Li₃Be¹²⁺ as a square: a lower bound from the local energy, built term by term

An electron moves around these fixed nuclei, with positions (x, y, z) in bohr:
  1: charge 4 at (0.298, 0.298, 0)
  2: charge 3 at (−0.502, 0.298, 0)
  3: charge 3 at (−0.502, −0.502, 0)
  4: charge 3 at (0.298, −0.502, 0)
E is the ground-state energy. In atomic units, without the constant repulsion between the nuclei, H = −∇²/2 + V, where V is the sum over the nuclei of −(charge)/(distance from the nucleus). Write Δ for ∇².
A variational calculation with many Gaussians gives E ≈ −19.22 (computed). The task is to prove a lower bound without a basis set.

Terms that are alike share a coefficient, and are written as sums:
  Σ is over all the nuclei
  Σ_A is over nucleus 1
  Σ_B is over nuclei 2 and 4
  Σ_C is over nucleus 3
  Σ_K is over the pairs (1, 2) and (1, 4), 0.80 apart
  Σ_L is over the pairs (2, 3) and (4, 3), 0.80 apart
  Σ_M is over the pair (1, 3), 1.1 apart
  Σ_N is over the pair (2, 4), 1.1 apart
  Σ_T is over the triples (1, 2, 3) and (1, 4, 3)
Inside a sum, a, b and d are the electron's distances from the first, second and third nucleus. So |∇a| = 1 and Δa = 2/a, and c = ∇a·∇b is the cosine of the angle between the directions to the two nuclei. Also r² = x² + y² + z².

The local energy of φ = exp(−S) is
  W = Hφ/φ = V + ΔS/2 − |∇S|²/2.
For any state ψ, integration by parts gives ⟨ψ|H − W|ψ⟩ = ∫|∇ψ − ψ∇φ/φ|²/2 ≥ 0, so E ≥ inf W (Barta's inequality). Here S must be finite inside the region. It may have cusps, but no kink across a surface, which would add a delta function to W. W is concave in the coefficients of S, so optimizing them is a convex problem with one constraint for each configuration, and only a few constraints are active. Adding a multiple of f to S changes W at the rate Δf/2 − ∇S·∇f. It can raise the best bound by at most its coefficient times the sum of these rates, weighted by the active constraints' Lagrange multipliers. Limits are for ε → 0⁺. Where W diverges, the constraint is that its leading coefficient is not negative, and the rates are those of that coefficient. The rates use the printed coefficients. Multipliers and optimized values are only computed. The multipliers add up to 1, apart from those where W diverges, and negligible ones are left out. “Proved” means that W ≥ the bound was verified for all configurations by interval arithmetic on boxes, with 1/r as a coordinate far away, and with each pole bounded through its coefficient. Proved bounds are rounded down, and the gaps and their percentages come from the bounds and E as printed.

Start with S = α Σ_A(a) + β Σ_B(a) + γ Σ_C(a), a product of orbitals on all the nuclei. W's poles at the nuclei must not be negative, so α ≥ 4, β ≥ 3 and γ ≥ 3. But far away all the ∇a are parallel, so |∇S|² tends to at least 169, and the best bound is only −169/2. S needs each cusp only near its own nucleus.

Each new term comes from a scan of simple ones, with additive constants sized from the variational calculation. Every candidate in turn is added, with all the coefficients roughly optimized, and one is picked by how close its bound comes to the computed E, with a penalty for a long formula. The other candidates shown are sampled afterwards, favouring those that gain, but leaving out any that beat it or nearly tie. Pairs of the candidates shown are tried too, though some may be skipped. A pair is kept only if it looks clearly better than those tried that include the term picked and have no tiny coefficient. The search also tries dropping a term that it added earlier, or changing any additive constant in it. These tries are reported only when they are adopted.

Round 1. About 330 candidates are tried for a term δf, including these:
  f = Σ_L(1/(0.5 + ab)), Δf = Σ_L(−2a/(b(0.5 + ab)²) − 2b/(a(0.5 + ab)²) − 2c/(0.5 + ab)² + 2a²/(0.5 + ab)³ + 2b²/(0.5 + ab)³ + 4abc/(0.5 + ab)³).
  f = Σ_L(b/(0.3 + a)), Δf = Σ_L(2/(b(0.3 + a)) − 2b/(a(0.3 + a)²) − 2c/(0.3 + a)² + 2b/(0.3 + a)³).
  f = ln(2 Σ_A(exp(−2a)) + Σ_B(exp(−2a)) + Σ_C(exp(−2a))).
  f = Σ_M((a − b)⁴), Δf = Σ_M(8(a − b)³/a − 8(a − b)³/b + 24(1 − c)(a − b)²).
With all the coefficients optimized again:
  f | best δ | bound
  Σ_L(1/(0.5 + ab)) | −2.4 | −37.0
  Σ_L(b/(0.3 + a)) | −1.6 | −34.2
  ln(2 Σ_A(exp(−2a)) + Σ_B(exp(−2a)) + Σ_C(exp(−2a))) | −2.6 | −19.9
  Σ_M((a − b)⁴) | −0.76 | −29.5
Keep ln(2 Σ_A(exp(−2a)) + Σ_B(exp(−2a)) + Σ_C(exp(−2a))), so that S = α Σ_A(a) + β Σ_B(a) + γ Σ_C(a) + δ ln(2 Σ_A(exp(−2a)) + Σ_B(exp(−2a)) + Σ_C(exp(−2a))).
With δ = −2.62, γ = −0.2, β = 0.07 and α = −0.04, E ≥ −19.96 is proved, which leaves a gap of 0.74 to the computed E.
At the optimum, the active constraints are:
  (1) (0.257, 0.257, 0.223), 0.23 from nucleus 1: multiplier 0.872
  (2) (0.32, −0.65, 0), 0.15 from nucleus 4: multiplier 0.12
  (3) (−0.56, −0.56, 0), 0.082 from nucleus 3: multiplier 0.008

Round 2. About 320 candidates are tried for a term ηf, including these:
  f = Σ_K(ln(a + b)), Δf = Σ_K(2/(a(a + b)) + 2/(b(a + b)) − 2(1 + c)/(a + b)²).
  f = √(0.5 + r²), Δf = 3/√(0.5 + r²) − r²/((0.5 + r²)√(0.5 + r²)).
  f = Σ_N(1/(0.5 + ab)), Δf = Σ_N(−2a/(b(0.5 + ab)²) − 2b/(a(0.5 + ab)²) − 2c/(0.5 + ab)² + 2a²/(0.5 + ab)³ + 2b²/(0.5 + ab)³ + 4abc/(0.5 + ab)³).
  f = Σ_A(a²/(1 + a)), Δf = Σ_A(6/(1 + a) − 6a/(1 + a)² + 2a²/(1 + a)³).
  f = ln(Σ_A(exp(−3a)) + Σ_B(exp(−3a)) + 2 Σ_C(exp(−3a))).
  f = Σ_N((a − b)²), Δf = Σ_N(12 − 4a/b − 4b/a − 4c).
With all the coefficients optimized again:
  f | rates at (1), (2), (3) | weighted sum | best η | bound
  Σ_K(ln(a + b)) | −0.88, −6.6, −7.0 | −1.6 | −0.14 | −19.80
  √(0.5 + r²) | 0.56, −2.1, −2.4 | 0.22 | 2.1 | −19.58
  Σ_N(1/(0.5 + ab)) | 0.74, −0.078, 3.5 | 0.66 | 0.047 | −19.93
  Σ_A(a²/(1 + a)) | 0.72, −2.5, −3.0 | 0.30 | 0.58 | −19.84
  ln(Σ_A(exp(−3a)) + Σ_B(exp(−3a)) + 2 Σ_C(exp(−3a))) | 0.96, −1.9, −19 | 0.46 | 0.38 | −19.83
  Σ_N((a − b)²) | 2.04, −11.8, 1.73 | 0.38 | no gain (meaning under about 1% of what is left to gain)
Keep √(0.5 + r²), so that S = α Σ_A(a) + β Σ_B(a) + γ Σ_C(a) + δ ln(2 Σ_A(exp(−2a)) + Σ_B(exp(−2a)) + Σ_C(exp(−2a))) + η√(0.5 + r²).
With η = 2.1, δ = −3.27, γ = −0.4, β = −0.73 and α = −1.14, E ≥ −19.59 is proved, which leaves a gap of 0.37.
At the optimum, the active constraints are:
  (1) (−0.58, 0.35, 0.22), 0.24 from nucleus 2: multiplier 0.42
  (2) (0.27, 0.16, 0), 0.14 from nucleus 1: multiplier 0.32
  (3) (0.25, 0.25, 0.38), 0.39 from nucleus 1: multiplier 0.26

Round 3. About 320 candidates are tried for a term ζf, including these:
  f = ln(Σ_A(exp(−3a)) + Σ_B(exp(−3a)) + 30 Σ_C(exp(−3a))).
  f = Σ_N(ln(a² + b²)), Δf = Σ_N(12/(a² + b²) − 4a²/(a² + b²)² − 4b²/(a² + b²)² − 8abc/(a² + b²)²).
  f = ln(2 Σ_A(exp(−4a)) + Σ_B(exp(−4a)) + Σ_C(exp(−4a))).
One more from the sample is left out, because its weighted sum of rates is unreliable.
With all the coefficients optimized again:
  f | rates at (1), (2), (3) | weighted sum | best ζ | bound
  ln(Σ_A(exp(−3a)) + Σ_B(exp(−3a)) + 30 Σ_C(exp(−3a))) | 4.5, −6.4, 4.8 | 1.1 | 0.13 | −19.46
  Σ_N(ln(a² + b²)) | −4.4, 7.2, −2.5 | −0.19 | −0.023 | −19.57
  ln(2 Σ_A(exp(−4a)) + Σ_B(exp(−4a)) + Σ_C(exp(−4a))) | 2.4, −14, 7.0 | −1.7 | −0.13 | −19.47
Keep ln(Σ_A(exp(−3a)) + Σ_B(exp(−3a)) + 30 Σ_C(exp(−3a))), so that S = α Σ_A(a) + β Σ_B(a) + γ Σ_C(a) + δ ln(2 Σ_A(exp(−2a)) + Σ_B(exp(−2a)) + Σ_C(exp(−2a))) + η√(0.5 + r²) + ζ ln(Σ_A(exp(−3a)) + Σ_B(exp(−3a)) + 30 Σ_C(exp(−3a))).
With ζ = 0.13, η = 2, δ = −3.32, γ = −0.13, β = −0.72 and α = −1.11, E ≥ −19.48 is proved, which leaves a gap of 0.26.
At the optimum, the active constraints are:
  (1) (−0.06, −0.06, 0.47), 0.69 from nucleus 1: multiplier 0.47
  (2) (0.19, 0.36, 0), 0.12 from nucleus 1: multiplier 0.21
  (3) (−0.52, 0.32, 0.2), 0.20 from nucleus 2: multiplier 0.2
  (4) (0.06, −0.28, 0), 0.33 from nucleus 4: multiplier 0.09
  (5) (0.43, −0.52, 0), 0.13 from nucleus 4: multiplier 0.03
  (6) (0.298 + ε, 0.298, 0), on nucleus 1: εW → α − 1.59δ − 1.37ζ − 4 (to three digits), multiplier 0.016

Round 4. About 310 candidates are tried for a term κf, including these:
  f = Σ_B(ln(1 + a)), Δf = Σ_B(2/(a(1 + a)) − 1/(1 + a)²).
  f = Σ_K(1/(0.5 + ab)), Δf = Σ_K(−2a/(b(0.5 + ab)²) − 2b/(a(0.5 + ab)²) − 2c/(0.5 + ab)² + 2a²/(0.5 + ab)³ + 2b²/(0.5 + ab)³ + 4abc/(0.5 + ab)³).
  f = Σ_M((a − b)²/(a + b)²), Δf = Σ_M(4(a − b)/(a(a + b)²) − 4(a − b)/(b(a + b)²) + 4(1 − c)/(a + b)² − 4(a − b)²/(a(a + b)³) − 4(a − b)²/(b(a + b)³) + 12(1 + c)(a − b)²/(a + b)⁴).
  f = Σ_T(ln(a² + b² + d²)).
  f = Σ_L(ln(a + b)), Δf = Σ_L(2/(a(a + b)) + 2/(b(a + b)) − 2(1 + c)/(a + b)²).
With all the coefficients optimized again:
  f | rates at (1), (2), (3), (4), (5), (6) | weighted sum | best κ | bound
  Σ_B(ln(1 + a)) | −1.2, 1.0, −0.11, 2.6, 0.96, 0 | −0.11 | −0.42 | −19.423
  Σ_K(1/(0.5 + ab)) | 5.2, −14, 2.3, −2.9, −1.8, −6.4 | −0.45 | no gain
  Σ_M((a − b)²/(a + b)²) | 1.2, −6.5, 0.63, 2.2, 0.45, −3.5 | −0.52 | −0.015 | −19.457
  Σ_T(ln(a² + b² + d²)) | −4.0, 4.0, −5.3, 15, −9.7, 0 | −1.0 | −0.0074 | −19.457
  Σ_L(ln(a + b)) | −2.4, 0.95, −2.4, 7.2, −4.6, 0 | −0.90 | −0.035 | −19.445
Keep Σ_B(ln(1 + a)), so that S = α Σ_A(a) + β Σ_B(a) + γ Σ_C(a) + δ ln(2 Σ_A(exp(−2a)) + Σ_B(exp(−2a)) + Σ_C(exp(−2a))) + η√(0.5 + r²) + ζ ln(Σ_A(exp(−3a)) + Σ_B(exp(−3a)) + 30 Σ_C(exp(−3a))) + κ Σ_B(ln(1 + a)).
With κ = −0.4, ζ = 0.09, η = 1.7, δ = −3.24, γ = −0.28, β = −0.305 and α = −1.036, E ≥ −19.43 is proved, which leaves a gap of 0.21.
At the optimum, the active constraints are:
  (1) (0.15, 0.15, 0.57), 0.61 from nucleus 1: multiplier 0.44
  (2) (0, −0.21, 0), 0.42 from nucleus 4: multiplier 0.25
  (3) (0.37, 0.22, 0), 0.11 from nucleus 1: multiplier 0.14
  (4) (0.24, 0.24, 0.12), 0.15 from nucleus 1: multiplier 0.08
  (5) (−0.54, 0.38, 0), 0.090 from nucleus 2: multiplier 0.05
  (6) (0.35, −0.56, 0.11), 0.13 from nucleus 4: multiplier 0.04

Round 5. About 310 candidates are tried for a term νf, including these:
  f = Σ_N(ln(0.5 + ab)), Δf = Σ_N(2a/(b(0.5 + ab)) + 2b/(a(0.5 + ab)) + 2c/(0.5 + ab) − a²/(0.5 + ab)² − b²/(0.5 + ab)² − 2abc/(0.5 + ab)²).
  f = ln(Σ_A(exp(−8a)) + 0.2 Σ_B(exp(−8a)) + Σ_C(exp(−8a))).
  f = ln(Σ(a)), for which, with m for the sum, ∇m = Σ((1)∇a), Δm = Σ(2/a) and Δf = Δm/m − |∇m|²/m².
  f = Σ_L(ln(0.5 + (a − b)²)), Δf = Σ_L(4(a − b)/(a(0.5 + (a − b)²)) − 4(a − b)/(b(0.5 + (a − b)²)) + 4(1 − c)/(0.5 + (a − b)²) + 8(a − b)²(c − 1)/(0.5 + (a − b)²)²).
  f = ln(Σ(exp(−4a))), for which, with m for the sum, ∇m = Σ((−4 exp(−4a))∇a), Δm = Σ((16 − 8/a) exp(−4a)) and Δf = Δm/m − |∇m|²/m².
One more from the sample is left out, because its weighted sum of rates is unreliable.
With all the coefficients optimized again:
  f | rates at (1), (2), (3), (4), (5), (6) | weighted sum | best ν | bound
  Σ_N(ln(0.5 + ab)) | −2.7, 1.6, 0.56, 1.6, 12, 4.5 | 0.20 | no gain
  ln(Σ_A(exp(−8a)) + 0.2 Σ_B(exp(−8a)) + Σ_C(exp(−8a))) | 20.6, 16.5, −44.3, −27.9, −51.2, −24.2 | 1.2 | 0.0020 | −19.421
  ln(Σ(a)) | −2.45, 3.07, 1.79, 2.78, −1.16, −1.54 | 0.043 | no gain
  Σ_L(ln(0.5 + (a − b)²)) | 2.4, 6.3, −1.1, 2.0, −14, −7.8 | 1.6 | 0.062 | −19.370
  ln(Σ(exp(−4a))) | 10.9, −0.270, −17.9, −9.88, −22.8, −10.1 | −0.11 | no gain
Keep Σ_L(ln(0.5 + (a − b)²)), so that S = α Σ_A(a) + β Σ_B(a) + γ Σ_C(a) + δ ln(2 Σ_A(exp(−2a)) + Σ_B(exp(−2a)) + Σ_C(exp(−2a))) + η√(0.5 + r²) + ζ ln(Σ_A(exp(−3a)) + Σ_B(exp(−3a)) + 30 Σ_C(exp(−3a))) + κ Σ_B(ln(1 + a)) + ν Σ_L(ln(0.5 + (a − b)²)).
With ν = 0.06, κ = −0.6, ζ = 0.14, η = 1.6, δ = −3.36, γ = −0.34, β = −0.115 and α = −1.15, E ≥ −19.375 is proved, which leaves a gap of 0.16.
At the optimum, the active constraints are:
  (1) (0.09, −0.315, 0), 0.28 from nucleus 4: multiplier 0.37
  (2) (0.22, 0.45, 0), 0.17 from nucleus 1: multiplier 0.33
  (3) (−0.62, −0.62, 0.36), 0.40 from nucleus 3: multiplier 0.19
  (4) (0.28, −0.59, 0.27), 0.28 from nucleus 4: multiplier 0.11

Round 6. About 300 candidates are tried for a term τf, including these:
  f = ln(Σ(1/(1 + a)²)), for which, with m for the sum, ∇m = Σ((−2/(1 + a)³)∇a), Δm = Σ(6/(1 + a)⁴ − 4/(a(1 + a)³)) and Δf = Δm/m − |∇m|²/m².
  f = Σ_T(abd/(a + b + d)³).
  f = Σ_L(a/(0.3 + b)), Δf = Σ_L(2/(a(0.3 + b)) − 2a/(b(0.3 + b)²) − 2c/(0.3 + b)² + 2a/(0.3 + b)³).
  f = Σ_L(a/(1 + b)), Δf = Σ_L(2/(a(1 + b)) − 2a/(b(1 + b)²) − 2c/(1 + b)² + 2a/(1 + b)³).
With all the coefficients optimized again:
  f | rates at (1), (2), (3), (4) | weighted sum | best τ | bound
  ln(Σ(1/(1 + a)²)) | −1.8, −0.016, 3.2, 1.9 | 0.15 | 0.14 | −19.351
  Σ_T(abd/(a + b + d)³) | −0.13, 0.032, −0.16, −0.11 | −0.080 | −0.33 | −19.348
  Σ_L(a/(0.3 + b)) | 3.3, 0.13, 3.5, −1.0 | 1.8 | 0.012 | −19.356
  Σ_L(a/(1 + b)) | 2.1, −0.25, −1.7, −1.1 | 0.25 | 0.15 | −19.355
Keep Σ_T(abd/(a + b + d)³), so that S = α Σ_A(a) + β Σ_B(a) + γ Σ_C(a) + δ ln(2 Σ_A(exp(−2a)) + Σ_B(exp(−2a)) + Σ_C(exp(−2a))) + η√(0.5 + r²) + ζ ln(Σ_A(exp(−3a)) + Σ_B(exp(−3a)) + 30 Σ_C(exp(−3a))) + κ Σ_B(ln(1 + a)) + ν Σ_L(ln(0.5 + (a − b)²)) + τ Σ_T(abd/(a + b + d)³).
With τ = −0.3, ν = 0.073, κ = −0.6, ζ = 0.17, η = 1.4, δ = −3.397, γ = −0.261, β = −0.0797 and α = −1.109, E ≥ −19.353 is proved, which leaves a gap of 0.13.

In all, S = −1.109 Σ_A(a) − 0.0797 Σ_B(a) − 0.261 Σ_C(a) − 3.397 ln(2 Σ_A(exp(−2a)) + Σ_B(exp(−2a)) + Σ_C(exp(−2a))) + 1.4√(0.5 + r²) + 0.17 ln(Σ_A(exp(−3a)) + Σ_B(exp(−3a)) + 30 Σ_C(exp(−3a))) − 0.6 Σ_B(ln(1 + a)) + 0.073 Σ_L(ln(0.5 + (a − b)²)) − 0.3 Σ_T(abd/(a + b + d)³)
gives E ≥ −19.353. The gap is 0.69% of the binding energy, −E.